Two-photon Rabi model with a Kerr term: second level of a sector

A doublet (σz = ±1, σ₊ = σ₋† = |↑⟩⟨↓|) couples to an untruncated oscillator a. In units of a's quantum,
H = a†a + 1.5σz + 0.5a†²a² + 0.6(a² + a†²)(σ₊ + σ₋).
Enclose the second-lowest eigenvalue E among the states that H connects to |0,↑⟩ (no quanta).

Bounds are rounded outwards (lower ones down, upper ones up). Gaps come from the printed numbers.

a²σ₋ annihilates |0,↑⟩, and a†²σ₋ and a†²σ₊ alternately generate |0,↑⟩, |2,↓⟩, |4,↑⟩, |6,↓⟩, |8,↑⟩, …. In this chain d(n) = ⟨n|H|n⟩ and β(n) = ⟨n−1|H|n⟩², counting sites from 0.
|4j,↑⟩: d(2j) = 4j + 1.5 + 0.5(4j)(4j−1) = 8j² + 2j + 1.5, β(2j) = 0.36(4j)(4j−1).
|4j+2,↓⟩: d(2j+1) = (4j+2) − 1.5 + 0.5(4j+2)(4j+1) = 8j² + 10j + 1.5, β(2j+1) = 0.36(4j+2)(4j+1).
Thus d = 1.5, 1.5, 11.5, 19.5, 37.5, 53.5, 79.5, 103.5, … and β = 0, 0.72, 4.32, 10.8, 20.16, 32.4, 47.52, 65.52, ….

For any weight q > 0, a link can lower the energy by at most qψ(n)² + (β/q)ψ(n−1)², by a completed square. So H ≥ diag R, with R(n) = d(n) − q(n) − β(n+1)/q(n+1) and q(0) = 0. For the tail, q(2j) = 2.5(4j) and q(2j+1) = 2.5(4j+2) give
R(2j) = 8j² + 2j + 1.5 − 2.5(4j) − 0.144(4j+1) = 8j² − 8.576j + 1.356,
R(2j+1) = 8j² + 10j + 1.5 − 2.5(4j+2) − 0.144(4j+3) = 8j² − 0.576j − 3.932.
Beyond site 4, R(n) ≥ R(5) = 26.916 ≥ x = 2.135, so there the pivots of H − x, eliminated inwards by p(n) = d(n) − x − β(n+1)/p(n+1), are at least q(n). From q(5) = 25, rounding down:
p(4): 35.365 − 32.4/25 → 34.069
p(3): 17.365 − 20.16/34.069 → 16.773
p(2): 9.365 − 10.8/16.773 → 8.721
p(1): −0.635 − 4.32/8.721 → −1.131
p(0): −0.635 + 0.72/1.131 → 0.001
With one negative pivot, Sylvester's law of inertia allows at most one level below x, so E ≥ 2.135.

Cutting the chain after site 4 can only raise each level (Ritz). At x = 2.138, rounding up:
p(4): 35.362 → 35.362
p(3): 17.362 − 20.16/35.362 → 16.792
p(2): 9.362 − 10.8/16.792 → 8.719
p(1): −0.638 − 4.32/8.719 → −1.133
p(0): −0.638 + 0.72/1.133 → −0.002
Two are negative, so E < 2.138.

Likewise, with more digits and enough sites to converge, for levels 1 to 3:
level | uncoupled | lower | upper
1 | 1.5 | 0.4210 | 0.4211
2 | 1.5 | 2.1362 | 2.1363
3 | 11.5 | 10.6410 | 10.6411
Levels 1 and 2 stay at least 1.71 apart.

Levels 1 to 3 have the mean spacing D ≈ 5.11. Each row is a separate certificate, whose pivots keep more digits than the worked ones.
last site kept | lower (pivots) | upper (chain cut there) | gap/D | time
1 | 0.78 (tail) | 2.35 | 0.31 | 3 ms
2 | 2.134 | 2.149 | 0.0029 | 4 ms
3 | 2.13590 | 2.13668 | 1.5e-4 | 5 ms
4 | 2.136235 | 2.136252 | 3.3e-6 | 4 ms
5 | 2.13624348 | 2.13624374 | 5.1e-8 | 4 ms
6 | 2.1362436391 | 2.1362436417 | 5.1e-10 | 4 ms
(tail): set by the least R further out.

The uncertified eigenvector's largest weights are 62.7% on |0,↑⟩, 35.2% on |2,↓⟩ and 2.0% on |4,↑⟩, with ⟨a†a⟩ ≈ 0.790 and ⟨σz⟩ ≈ 0.294.